Casimir bounds for spins 1/2 on a ring of 3 diamonds

All 9 sites have spin s = 1/2. H = Σ J Sᵢ·Sⱼ over 15 bonds:
J = 2 on 1–2, 1–3, 1–8, 1–9, 2–4, 3–4, 4–5, 4–6, 5–7, 6–7, 7–8, 7–9
J = 1 on 2–3, 5–6, 8–9
Bound E₀, the lowest of its 512 energies, by splitting H into solvable pieces.

Bounds are rounded outwards (lower ones down, upper ones up). Gaps, the slack and its shares come from the printed numbers.

If H is a sum of pieces, E₀ is at least the sum of their lowest eigenvalues. S(A) sums the spins on the sites A, so S(A)² = Σ s(s+1) + 2Σ Sᵢ·Sⱼ. Two such spins of sizes a and b, coupled to c (written a ⊗ b → c), have S(A)·S(B) = [c(c+1) − a(a+1) − b(b+1)]/2. Images are under the 48 symmetries generated by (8 9), (5 6), (2 3), (2 8)(3 9)(4 7) and (1 4)(5 8)(6 9).

Minimizing each bond, E₀ ≥ −12×2×(1/2)×(1/2 + 1) − 3×(1/2)×(1/2 + 1) = −20.25. That would need S₁·S(2,3,8,9) = −4×0.75 = −3, below its minimum −1.5.

A star is a site with some of its neighbours. A linear program shares the couplings among stars:
  1.5 S₁·S(2,3,8,9) ≥ −1.5×(1/2)×(2 + 1) = −2.25; likewise S₄·S(2,3,5,6) and S₇·S(5,6,8,9)
  0.5 S₂·S(1,3,4) ≥ −0.5×(1/2)×(3/2 + 1) = −0.625; likewise S₃·S(1,2,4), S₅·S(4,6,7), S₆·S(4,5,7), S₈·S(1,7,9) and S₉·S(1,7,8)
Pairs in several pieces get their full J: 1.5 + 0.5 = 2 on 1–2; 2×0.5 = 1 on 2–3 (and pairs equivalent by symmetry). So E₀ ≥ −3×2.25 − 6×0.625 = −10.5. No weights do better: ⟨Sᵢ·Sⱼ⟩ = −0.375 on 1–2, 1–3, 1–8, 1–9, 2–4, 3–4, 4–5, 4–6, 5–7, 6–7, 7–8, 7–9; −0.5 on 2–3, 5–6, 8–9 obeys all such inequalities at this energy. But it makes S(1,2,3)² = 2.25 + 2×(−2×0.375 − 0.5) = −0.25, below its minimum 0.75.

Adding triangles:
  1.5 S₁·S(2,3,8,9) ≥ −1.5×(1/2)×(2 + 1) = −2.25; likewise S₄·S(2,3,5,6) and S₇·S(5,6,8,9)
  0.25 S(1,2,3)² ≥ 0.25×(1/2)×(3/2) = 0.1875; likewise S(1,8,9)², S(2,3,4)², S(4,5,6)², S(5,6,7)² and S(7,8,9)²
Pairs in several pieces get their full J: 1.5 + 0.5 = 2 on 1–2; 2×0.5 = 1 on 2–3 (and pairs equivalent by symmetry). Subtract the squares' s(s+1) terms, 4.5×0.75 = 3.375. So E₀ ≥ −3×2.25 + 6×0.1875 − 3.375 = −9. Bicliques such as S(1,4)·S(2,3) gain nothing.

S(A)², S(B)² and S(A)·S(B) commute, so mixed pieces are solvable too, bonded or not:
  2 S₁·S(2,3,8,9) + 0.25 S(2,3,8,9)² is least at 1/2 ⊗ 2 → 3/2: 2×(−1.5) + 0.25×6 = −1.5 [3 images]
  −0.5 S₂·S₅ ≥ −0.5×(1/2)×(1/2) = −0.125; likewise S₂·S₆, S₂·S₈, S₂·S₉, S₃·S₅, S₃·S₆, S₃·S₈, S₃·S₉, S₅·S₈, S₅·S₉, S₆·S₈ and S₆·S₉
Pairs in several pieces get their full J: 2×0.5 = 1 on 2–3; 0.5 − 0.5 = 0 on 2–5 (and pairs equivalent by symmetry). Subtract the squares' s(s+1) terms, 3×0.75 = 2.25. So E₀ ≥ −3×1.5 − 12×0.125 − 2.25 = −8.25.

Any state's mean energy bounds E₀ from above. A collinear state with 2, 3, 5, 6, 8, 9 down frustrates 2–3, 5–6, 8–9 and gives −12×0.5 + 3×0.25 = −5.25. In a coupled state Sᵢ acts as gᵢS(A) (projection theorem), with g = 1 at first. Joining A to B adds the energy K times the product S(A)·S(B), where K = Σ J gᵢgⱼ over the bonds between them:
  Align S(1,4) to 1: g = 1/2.
  Align S(2,3) to 1: g = 1/2, inner bonds 1×0.25 = 0.25.
  Align S(5,6,8,9) to 2: g = 1/4, inner bonds 2×1×0.25 = 0.5.
  S(5,6,8,9) with S₇, 2 ⊗ 1/2 → 3/2: product (3.75 − 6 − 0.75)/2 = −1.5, K = 4×2×(1/4) = 2, energy −3; g scales by (6 − 1.5)/3.75 = 6/5 and −1/5.
  S(2,3) with S(5…9), 1 ⊗ 3/2 → 5/2: product (8.75 − 2 − 3.75)/2 = 1.5, K = 0, energy 0; g scales by (2 + 1.5)/8.75 = 2/5 and 3/5.
  S(1,4) with S(2,3,5…9), 1 ⊗ 5/2 → 3/2: product (3.75 − 2 − 8.75)/2 = −3.5, K = 4×2×(1/5)×(1/2) + 4×2×(9/50)×(1/2) = 1.52, energy −5.32.
So E₀ ≤ 0.25 + 0.5 − 3 − 5.32 = −7.57, with S = 3/2.

method | certified E₀ | relative gap to −8.0250
15 bonds | ≥ −20.2500 | 152%
+ 57 stars | ≥ −10.5000 | 31%
+ 6 triangles | ≥ −9.0000 | 12%
+ 3 bicliques | ≥ −9.0000 | 12%
15 pieces as above | ≥ −8.2500 | 2.8%
SDP, ⟨O†O⟩ ≥ 0 for O linear in the spins (5 moments, <0.1 s) | ≥ −15.7501 | 96.3%
SDP, O quadratic (29 moments, 0.1 s) | ≥ −8.0726 | 0.59%
collinear | ≤ −5.2500 | 35%
coupled | ≤ −7.5700 | 5.7%
diagonalization (blocks ≤ 48, <0.1 s) | −8.0251 to −8.0250 | 0

Uncertified ⟨Sᵢ·Sⱼ⟩, averaged over images, in the ground state (coupled state in brackets): −0.366 (−0.347) on 1–2, 0.250 (0.250) on 2–3. The last split's slack, −8.025 + 8.25 = 0.225, divides among its pieces by how far their means in that state (from unrounded correlations) exceed their minima:
piece | mean | minimum | share with images
−0.5 S₂·S₅ | −0.1118 | −0.125 | 70%
2 S₁·S(2,3,8,9) + 0.25 S(2,3,8,9)² | −1.478 | −1.5 | 29%
Rounding makes the shares total 99%.

Diagonalization finds S = 3/2 for the ground state. It puts other total spins, led by 1/2, above −7.0131, so at least 1.0119 higher.